Spectral gap of a quantum graph with ten vertices and 17 wires

The wires are AH, BE, BJ, CE, DF, EF, GH, GI, HI of length 1; AB, AC, AE, BI, CD, DG, FJ, IJ of length 2. The Hamiltonian is −d²/dx², with ψ continuous and outgoing slopes that add up to zero at each vertex, so λ₁ = 0. Bound the gap λ₂. Then enclose the next levels.

Bounds are rounded outwards (lower ones down, upper ones up). Percentages and ratios come from the printed bounds.

No single cut disconnects the graph, so rearrangement compares it with a ring of the same length 25: λ₂ ≥ 4π²/625 ≥ 0.0631.

From above, take ψ linear on each wire, with A = −1, B = 2, C = −10, D = −7, E = −6, F = −6, G = 8, H = 7, I = 10, J = 4.

wire | ℓ | ∫ψ′² | ∫ψ | ∫ψ²
AB | 2 | 9/2 | 1 | 2
AC | 2 | 81/2 | −11 | 74
AE | 2 | 25/2 | −7 | 86/3
AH | 1 | 64 | 3 | 43/3
BE | 1 | 64 | −2 | 28/3
BI | 2 | 32 | 12 | 248/3
BJ | 1 | 4 | 3 | 28/3
CD | 2 | 9/2 | −17 | 146
CE | 1 | 16 | −8 | 196/3
DF | 1 | 1 | −13/2 | 127/3
DG | 2 | 225/2 | 1 | 38
EF | 1 | 0 | −6 | 36
FJ | 2 | 50 | −2 | 56/3
GH | 1 | 1 | 15/2 | 169/3
GI | 1 | 4 | 9 | 244/3
HI | 1 | 9 | 17/2 | 73
IJ | 2 | 18 | 14 | 104
all | 25 | 875/2 | −1/2 | 2644/3

With its mean removed, λ₂ ≤ (875/2)/(2644/3 − (−1/2)²/25) = 18750/37771 ≤ 0.4965.

On all such functions, ∫ψ′² − 0.48∫ψ² has the diagonal (1.38, 2.04, 1.2, 1.2, 2.7, 1.86, 1.86, 2.52, 2.04, 1.2) and the off-diagonals −1.08 for ℓ = 1 and −0.66 for ℓ = 2. Of its pivots 1.38, 1.72, 0.827, 0.673, −4.63, 2.33, 1.56, 1.78, 0.236, 0.439, one is negative, so these functions' gap exceeds 0.48. The rest of a general ψ vanishes at the vertices, adds its energy without a cross term, and costs at least π²/4. By Cauchy–Schwarz, 1/λ₂ ≤ 1/0.48 + 4/π², so λ₂ ≥ 0.4018. Dividing the wires into equal elements, the same two arguments give:

length | nodes | lower | upper | width/upper | time
1 | 18 | 0.444 | 0.466 | 4.7% | 1 ms
1/2 | 43 | 0.4472 | 0.4524 | 1.1% | 2 ms
1/4 | 93 | 0.4479 | 0.4493 | 0.31% | 7 ms
1/8 | 193 | 0.44811 | 0.44843 | 0.071% | 20 ms

On a wire of length ℓ, a solution of energy k² is fixed by its end values, which allows an exact count. The number of levels below k² is Σ⌊kℓ/π⌋ plus the number of negative Gaussian pivots of the vertex matrix with diagonal Σ cot kℓ and off-diagonals −1/sin kℓ.

Here every kℓ is below π, so only the pivots count.

k | pivots, A to J | count
0.66945 | 1.97, 2.46, 1.08, 0.762, −12.7, 3.04, 2.21, 2.67, 0.266, 0.00030 | 1
0.66946 | 1.97, 2.46, 1.08, 0.762, −12.7, 3.04, 2.21, 2.67, 0.266, −0.00054 | 2

The count alone gives 0.448163 ≤ λ₂ ≤ 0.448177, and its lower bound is 7.1 times the first one.

The same count encloses the next levels, here beside Friedlander's lower bound (nπ/50)² and the levels ((n − 1)π/25)² of an interval, which are no bound in general.

n | Friedlander | interval | lower | upper
3 | 0.0355 | 0.0632 | 0.5809 | 0.5810
4 | 0.0631 | 0.142 | 0.6118 | 0.6119
5 | 0.0986 | 0.253 | 1.235 | 1.236
6 | 0.142 | 0.395 | 1.335 | 1.336
7 | 0.193 | 0.568 | 1.574 | 1.575
8 | 0.252 | 0.774 | 2.033 | 2.034
9 | 0.319 | 1.01 | 2.160 | 2.162
10 | 0.394 | 1.28 | 2.522 | 2.523
11 | 0.477 | 1.58 | 2.867 | 2.869
12 | 0.568 | 1.91 | 3.431 | 3.432